A donor with 49 nuclei, in a field

An electron spin 1/2 has H = 200 Sᶻ + Σ A S·I (model values, MHz) with 1 × ⁷⁵As (I = 3/2, A = 12), 24 × ²⁹Si (I = 1/2, A = 10) and 24 × ²⁹Si (I = 1/2, A = 3). Bound the lowest energy E at M = Sᶻ + Σ Iᶻ = −10, 0 and 8.

Bounds are rounded outwards (lower ones down, upper ones up), and the pieces' minima and the coefficients in Hψ/ψ are rounded down. Gains and percentages come from the printed bounds.

A star of bonds has no sign problem, so by Perron–Frobenius each group's total spin K is maximal in the lowest state, K = (3/2, 12, 12). Give each a piece A S·K + βSᶻ − μm, with m = Sᶻ + Kᶻ. These sum to H − μM if Σβ = 200 + 2μ, and then E ≥ μM + the sum of their minima. Their lower Breit–Rabi levels are −A/4 − μm − ½√(A²(K+½)² + 2Aβm + β²), or AK/2 ± β/2 − μm in the stretched states m = ±(K+½). With μ = 0, β = (77, 94, 29) gives E ≥ −48.698 − 109.833 − 33.340 = −191.871 at every M.

Barta's bound is E ≥ min Hψ/ψ for any ψ > 0, with the off-diagonal elements made negative. View a group as 2K qubits with n up, and take ψ = Π zⁿ. To the diagonal energy, flip-flops add −Σ|A|z(2K − n)/2 with the electron up, and −Σ|A|n/(2z) with it down.

M = −10. The basis state Sᶻ = −1/2, Kᶻ = (3/2, 1, −12) gives E ≤ −(200 + 12×3/2 + 10×1 − 3×12)/2 = −96. With μ = −3.5 the minima are:
  A = 12, β = 20, at m = 0: −3 − ½√(24² + 20²) ≥ −18.621
  A = 10, β = 124, at m = 1/2: −2.5 + 1.75 − ½√(125² + 1240 + 124²) ≥ −90.529
  A = 3, β = 49, at m = −23/2: −0.75 − 40.25 − ½√(37.5² − 3381 + 49²) ≥ −51.323
So E ≥ −18.621 − 90.529 − 51.323 + 35 = −125.473. With z = (1.78, 1.3, 0.205), Hψ/ψ is at least:
  electron up, Σn = 15: −182.42 + 16.68n₁ + 11.5n₂ + 1.807n₃, least at (0, 0, 15): −155.315
  electron down, Σn = 16: −13 − 9.371n₁ − 8.847n₂ − 8.818n₃, least at (3, 13, 0): −156.124
So E ≥ −156.124 by Barta. Diagonalizing 120 states certifies [−121.003, −121.002], with ⟨Kᶻ⟩ ≈ (0.42, 1.14, −11.19).

M = 0. The basis state Sᶻ = −1/2, Kᶻ = (3/2, 11, −12) gives E ≤ −(200 + 12×3/2 + 10×11 − 3×12)/2 = −146. With μ = −2.3 the minima are:
  A = 12, β = 30, at m = 1: −3 + 2.3 − ½√(24² + 720 + 30²) ≥ −24.131
  A = 10, β = 93, at m = 17/2: −2.5 + 19.55 − ½√(125² + 15810 + 93²) ≥ −83.055
  A = 3, β = 72.4, at m = −21/2: −0.75 − 24.15 − ½√(37.5² − 4561.2 + 72.4²) ≥ −47.741
So E ≥ −24.131 − 83.055 − 47.741 = −154.927. With z = (2, 2, 1), Hψ/ψ is at least:
  electron up, Σn = 25: −299 + 18n₁ + 15n₂ + 3n₃, least at (0, 1, 24): −212
  electron down, Σn = 26: −13 − 9n₁ − 7.5n₂ − 3n₃, least at (3, 23, 0): −212.5
So E ≥ −212.5 by Barta. Diagonalizing 192 states certifies [−151.378, −151.377], with ⟨Kᶻ⟩ ≈ (1.33, 10.26, −11.12).

M = 8. The basis state Sᶻ = −1/2, Kᶻ = (3/2, 12, −5) gives E ≤ −(200 + 12×3/2 + 10×12 − 3×5)/2 = −161.5. With μ = −1.6 the minima are:
  A = 12, β = 40, at m = 1: −3 + 1.6 − ½√(24² + 960 + 40²) ≥ −29.400
  A = 10, β = 56.8, at m = 23/2: −2.5 + 18.4 − ½√(125² + 13064 + 56.8²) ≥ −73.425
  A = 3, β = 100, at m = −9/2: −0.75 − 7.2 − ½√(37.5² − 2700 + 100²) ≥ −54.604
So E ≥ −29.400 − 73.425 − 54.604 − 12.8 = −170.229. With z = (2.63, 3.35, 13.5), Hψ/ψ is at least:
  electron up, Σn = 33: −922.34 + 21.78n₁ + 21.75n₂ + 21.75n₃, least at (0, 24, 9): −204.59
  electron down, Σn = 34: −13 − 8.282n₁ − 6.493n₂ − 1.612n₃, least at (3, 24, 7): −204.962
So E ≥ −204.962 by Barta. Diagonalizing 136 states certifies [−165.982, −165.981], with ⟨Kᶻ⟩ ≈ (1.41, 11.15, −4.08).

Each bound's distance from the upper end of E's enclosure, relative to that end's gain below the basis state. The last two bounds optimize a log ψ that is quadratic in the n's:
M | gain | pieces | Barta | quadratic, lower | quadratic, upper
−10 | 25.002 | 18% | 140% | −121.101 (0.40%) | −121.001 (<0.01%)
0 | 5.377 | 66% | 1137% | −153.75 (44%) | −151.349 (0.52%)
8 | 4.481 | 95% | 870% | −170.97 (111%) | −165.900 (1.8%)